The monomer–dimer gas on a two-dimensional net with coordination 4, 6 and 7

The infinite net has sites A, B, C and D in each cell (r₁,r₂). The bonds are A–B, A–C, A–C(−1,0), A–C(0,−1), A–C(−1,−1), A–D, A–D(0,−1), B–C, B–D, B–D(1,−1), C–D, C–D(1,0) and their translates, where a bare letter means cell 0. Dimers cover bonds, no two sharing a site, with activity z = 1. Bound the pressure p = lim (ln Z)/N per site.

Bounds are rounded outwards (lower ones down, upper ones up). Gaps and percentages come from the printed numbers.

By Heilmann–Lieb the matching polynomial's roots are real, with squares x ≤ 4(7 − 1) = 24. So p is the mean of g(x) = ½ ln(1 + x), whose derivatives alternate in sign. By Godsil, ⟨xᵏ⟩ counts closed walks of length 2k on the tree of self-avoiding paths.

From A or C, the paths of 1, 2, … steps number 7, 37, 176, 816, 3773, and the closed walks of 2, 4, … steps 7, 7² + 3 + 4×6 + 2×5 = 86, 7³ + 2×7×37 + 3² + 4×6² + 2×5² + 176 = 1240, then 19310 and 314724.
From B, the paths of 1, 2, … steps number 4, 22, 116, 566, 2672, and the closed walks of 2, 4, … steps 4, 4² + 2×6 + 2×5 = 38, 4³ + 2×4×22 + 2×6² + 2×5² + 116 = 478, then 6868 and 106322.
From D, the paths of 1, 2, … steps number 6, 30, 150, 728, 3404, and the closed walks of 2, 4, … steps 6, 6² + 4×6 + 2×3 = 66, 6³ + 2×6×30 + 4×6² + 2×3² + 150 = 888, then 13220 and 208944.
With seven rings of 3 bonds per cell, the mean first departs from that on the tree of all non-reversing paths at k = 3: 972 − 6×7/4 = 1923/2.

For k = 0, 1, …, the moments mₖ = ⟨xᵏ⟩ begin 1, 6, 69, 1923/2, 14677, 472357/2, 7865661/2, 134147823/2. The means of (24 − x)xᵏ begin 18, 75, 1389/2, 8399, 232139/2, 3470907/2.

A Gauss, Radau or Lobatto rule replaces the spectrum by a few weighted nodes with the same moments up to order K, fixing none, one or both ends of x's range as nodes. The others are the roots of a polynomial that is orthogonal under the weight which vanishes at those ends. The rule integrates a Hermite interpolant of g, whose remainder has one sign, so rules with a node at 0 give lower bounds and the others upper bounds.
K = 1: Lobatto gives (3/4) g(0) + (1/4) g(24), so p ≥ 0.402.
   Gauss gives g(6), so p ≤ 0.973.
K = 2: Radau gives (11/23) g(0) + (12/23) g(23/2), so p ≥ 0.658.
   Radau gives (108/119) g(25/6) + (11/119) g(24) ≈ 0.745 + 0.149, so p ≤ 0.894.
K = 3: Lobatto gives (191/463) g(0) + 0.5495 g(463/50) + (28/737) g(24) ≈ 0 + 0.6397 + 0.0611, so p ≥ 0.700.
   Gauss, from the roots of 22x² − 365x + 672, gives 0.6855 g(2.109) + 0.3145 g(14.48) ≈ 0.389 + 0.431, so p ≤ 0.820.
K = 4: Radau, from the roots of 1344x² − 28958x + 117641, gives 0.3114 g(0) + 0.4771 g(5.432) + 0.2115 g(16.11) ≈ 0 + 0.444 + 0.300, so p ≥ 0.744.
   Radau, from the roots of 9168x² − 132126x + 196793, gives 0.62547 g(1.687) + 0.35865 g(12.72) + 0.015881 g(24) ≈ 0.309 + 0.470 + 0.026, so p ≤ 0.805.
K = 5: Lobatto, from the roots of 590379x² − 11488428x + 40268267, gives 0.2827 g(0) + 0.45967 g(4.5858) + 0.25103 g(14.874) + 0.006595 g(24) ≈ 0 + 0.39537 + 0.34701 + 0.01061, so p ≥ 0.752.
   Gauss, from the roots of 219774x³ − 5819400x² + 37223476x − 33114957, gives 0.5051 g(1.057) + 0.3418 g(8.343) + 0.1531 g(17.08) ≈ 0.182 + 0.382 + 0.222, so p ≤ 0.786.

Gaps are relative to the last row's midpoint, p ≈ 0.772, and K = 9 is skipped.
K | p ≥ | p ≤ | gap/p
6 | 0.763 | 0.782 | 2.5%
7 | 0.766 | 0.777 | 1.4%
8 | 0.7693 | 0.7751 | 0.75%
10 | 0.7710 | 0.7730 | 0.26%
These rules and 10 exact moments took 1 s. The Mayer series begins 3 − 69/4 + 641/4 − 14677/8 ≈ −1689, with growing terms. At K = 8, knowing only x ≤ 48 gives p ≤ 0.7757, and having no ceiling p ≤ 0.7763, which multiply the gap by 1.1 and 1.2.

The covered share of the sites is ρ = ⟨zx/(1 + zx)⟩. Its derivatives in x alternate too, and the rules without the top node are Padé approximants. These are the first few.
ρ ≤ 6z/(1 + 6z) ≤ 0.8572
ρ ≥ 12z/(2 + 23z) = 0.4800
ρ ≤ (132z + 672z²)/(22 + 365z + 672z²) ≤ 0.7593
ρ ≥ (8064z + 81012z²)/(1344 + 28958z + 117641z²) ≥ 0.6020
ρ ≤ (1318644z + 19751994z² + 33114957z³)/(219774 + 5819400z + 37223476z² + 33114957z³) ≤ 0.7095
K = 10 gives 0.6667 ≤ ρ ≤ 0.6762. The Bethe approximation, which ignores rings, gives p ≈ 0.7744, and that lies 0.18% of p above the upper bound.